An electron in a disc with a harmonic potential and a Robin wall: Temple and Lehmann bounds

In effective atomic units, H = −½∇² + 0.0002r² acts in the 2D continuum region r < 12, with ∂ψ/∂r = −0.25ψ at r = 12. States go as e^(imφ). Enclose E, the second level with m = −3. Levels are counted within that sector.

Bounds, including intermediate ones, are rounded outwards (lower ones down, upper ones up). Gaps and percentages come from the printed numbers.

If E < ρ ≤ E₃, the third level, then (H − E)(H − ρ) ≥ 0. That gives Temple's E ≥ ⟨H⟩ − variance/(ρ − ⟨H⟩) whenever ⟨H⟩ < ρ. Since 0.0002r² ≥ 0, and the third level without it is at least 0.4688, E₃ ≥ 0.4688. Rounding down, take ρ = 0.46.

Put r = 12x and write the radial function as r³ f(x). On 0 < x < 1,
  Hf = [−625x f″ − 4375f′ + 5184x³ f]/(180000x).
The measure is x⁷ dx, and f needs f′(1) = −6f(1). The first three basis functions are
  f₁ = 4 − 3x²,  Hf₁ = 1/6 + (72/625)x² − (54/625)x⁴
  f₂ = 5x² − 4x⁴,  Hf₂ = −5/18 + (5/9)x² + (18/125)x⁴ − (72/625)x⁶
  f₃ = 6x⁴ − 5x⁶,  Hf₃ = −(5/6)x² + (5/4)x⁴ + (108/625)x⁶ − (18/125)x⁸
i, j | ⟨fᵢ, fⱼ⟩ | ⟨fᵢ, Hfⱼ⟩ | ⟨Hfᵢ, Hfⱼ⟩
1, 1 | 7/20 | 5293/131250 | 3986959/787500000
1, 2 | 23/84 | 5293/157500 | 3887407/787500000
2, 2 | 19/84 | 3719/118125 | ≈0.00595071414
1, 3 | 25/112 | 1511/52500 | 189911/39375000
2, 3 | 193/1008 | 18397/630000 | ≈0.00664575457
3, 3 | 1/6 | 199091/6930000 | ≈0.00814531280

The 2×2 secular equation ε² − 0.414184ε + 0.0334378 ≈ 0 has roots 0.10989 and 0.30430 (rounded up), so E ≤ 0.30430. Lehmann's vector, which maximizes the Temple bound, is near
  f = 3f₁ − 4f₂ = 12 − 29x² + 16x⁴,
  Hf = 29/18 − (10556/5625)x² − (522/625)x⁴ + (288/625)x⁶,
with ⟨H⟩ = 142066/466875 ≈ 0.304 and variance 0.02027. Subtracting 0.02027/0.156 ≈ 0.130 gives E ≥ 0.174.
The 3×3 secular equation ε³ − 1.03317ε² + 0.274738ε − 0.0190254 ≈ 0 has roots 0.10970, 0.26233 and 0.66115 (rounded up), so E ≤ 0.26233. Lehmann's vector is near
  f = 6f₁ − 12f₂ + 5f₃ = 24 − 78x² + 78x⁴ − 25x⁶,
  Hf = 13/3 − (38033/3750)x² + (10009/2500)x⁴ + (1404/625)x⁶ − (18/25)x⁸,
with ⟨H⟩ ≈ 0.2667 and variance 0.001982. Subtracting 0.001982/0.1933 ≈ 0.0103 gives E ≥ 0.2564.

More polynomials close the gap, which is given relative to Δ = E₃ − E ≈ 0.221:
functions | Ritz upper | Temple with Ritz's vector | Lehmann lower | gap/Δ | seconds
2 | 0.31 | 0.17 | 0.17 | 0.63 | 0.003
3 | 0.2624 | 0.2472 | 0.2569 | 0.025 | 0.003
4 | 0.25906 | 0.25789 | 0.25879 | 0.0012 | 0.004
5 | 0.258920 | 0.258881 | 0.258907 | 5.9e-5 | 0.006
7 | 0.2589164288 | 0.2589164221 | 0.2589164260 | 1.3e-8 | 0.01

The lower bound that each floor gives, with three functions (the last is min Hψ/ψ for a polynomial with two nodes):
floor | ρ | Lehmann
potential's minimum | 0.4688 | 0.25733
local energy | 0.48 | 0.25778
At ρ = 0.46, raising the lower bound from 0.2569 to 0.2589164260 closes 37% of the 3-function gap.

Local-energy bounds on the lowest level at four values of m:
m | lower | upper
0 | 0.02013 | 0.02014
1 | 0.04386 | 0.04387
2 | 0.07341 | 0.07342
3 | 0.10969 | 0.10970
So E lies above the lowest levels of m = 0, 1, 2 and 3.